Two strictly correlated electrons in a double dot

In continuous three-dimensional space, the density ρ is a sum of normalized Gaussians ∝ exp(−a|r − R|²) with centres R on the z axis: weight 1.5 with a = 1 at z = 0 and weight 0.5 with a = 1 at z = 4. At distance d the two electrons repel with 1/d. V is the least mean repulsion of any plan, a joint distribution of their positions with density ρ.

Bounds on V are rounded outwards (lower ones down, upper ones up). Percentages come from the printed numbers.

Let s be the distance from the z axis. Each electron has ⟨z⟩ = 1, a variance of 3.50 in z, and ⟨s²⟩ = 1.00. The mean d² is at most 4(3.50 + 1.00), which would need a fixed centre of mass. As 1/d is falling and convex in d², V ≥ 0.235, which misses by 21% of V (in percentages, the best upper bound below stands for V). Independent electrons would repel by 0.592 (uncertified).

Putting them on opposite sides of the axis keeps ρ and maximizes d² = (z − z′)² + (s + s′)², which leaves a transport problem in the half-plane of (z, s). On a mesh, a plan that pairs cells gives an upper bound. A bilinear Kantorovich potential with u(r) + u(r′) ≤ 1/d everywhere gives V ≥ ∫ρu. Both allow for the curvature of 1/d, at most 2/d³, inside the cells, and for the density beyond the mesh.
cells | V ≥ | V ≤ | gap/V | time
18×6 | 0.261 | 0.303 | 14% | 0.2 s
30×10 | 0.2897 | 0.2994 | 3.3% | 0.3 s
48×16 | 0.29576 | 0.29831 | 0.86% | 2 s
72×24 | 0.29703 | 0.29798 | 0.32% | 17 s
108×36 | 0.29744 | 0.29783 | 0.13% | 150 s

Moving the dots, with their shapes fixed (72×24 cells):
centres | V ≥ | V ≤
0, 1 | 0.4182 | 0.4198
0, 2 | 0.3690 | 0.3702
0, 6 | 0.2620 | 0.2630

The rest is uncertified, from the finest mesh. For an electron at a given z, the table has the density per unit length, the mean number to its left, its partner's mean position and distance, u on and off the axis, and half the Hartree potential on the axis, which an independent partner would give. Only the potentials' slopes are comparable.
z | per length | number to the left | partner's z | distance | u, s = 0 | u, s = 0.9 | ½v_H
−1 | 0.31 | 0.12 | 1.3 | 2.9 | 0.208 | 0.172 | 0.68
−0.5 | 0.66 | 0.36 | 2.2 | 3.5 | 0.237 | 0.221 | 0.84
0 | 0.85 | 0.75 | 2.4 | 3.7 | 0.261 | 0.247 | 0.91
0.5 | 0.66 | 1.14 | 1.1 | 3.3 | 0.283 | 0.240 | 0.85
1 | 0.31 | 1.38 | −0.9 | 2.7 | 0.254 | 0.198 | 0.72
1.5 | 0.09 | 1.47 | −0.8 | 2.9 | 0.182 | 0.146 | 0.58
2 | 0.02 | 1.50 | −0.8 | 3.2 | 0.123 | 0.099 | 0.50
2.5 | 0.03 | 1.51 | −0.7 | 3.6 | 0.077 | 0.061 | 0.46
3 | 0.10 | 1.54 | −0.6 | 4.0 | 0.042 | 0.030 | 0.46
3.5 | 0.22 | 1.62 | −0.4 | 4.2 | 0.012 | 0.002 | 0.47
4 | 0.28 | 1.75 | −0.2 | 4.4 | −0.015 | −0.023 | 0.47
4.5 | 0.22 | 1.88 | 0.1 | 4.6 | −0.039 | −0.046 | 0.43
5 | 0.10 | 1.96 | 0.4 | 4.8 | −0.062 | −0.068 | 0.36

The plan has a correlation coefficient of −0.41 along the axis and −0.84 across it. Its mean d² is 13.56, against the limit of 18.0, and d has mean 3.574 and spread 0.89. With 1.50 electrons below z = 2, both lie on one side of it with probability 0.50; the least possible is 0.50, and independence gives 0.63.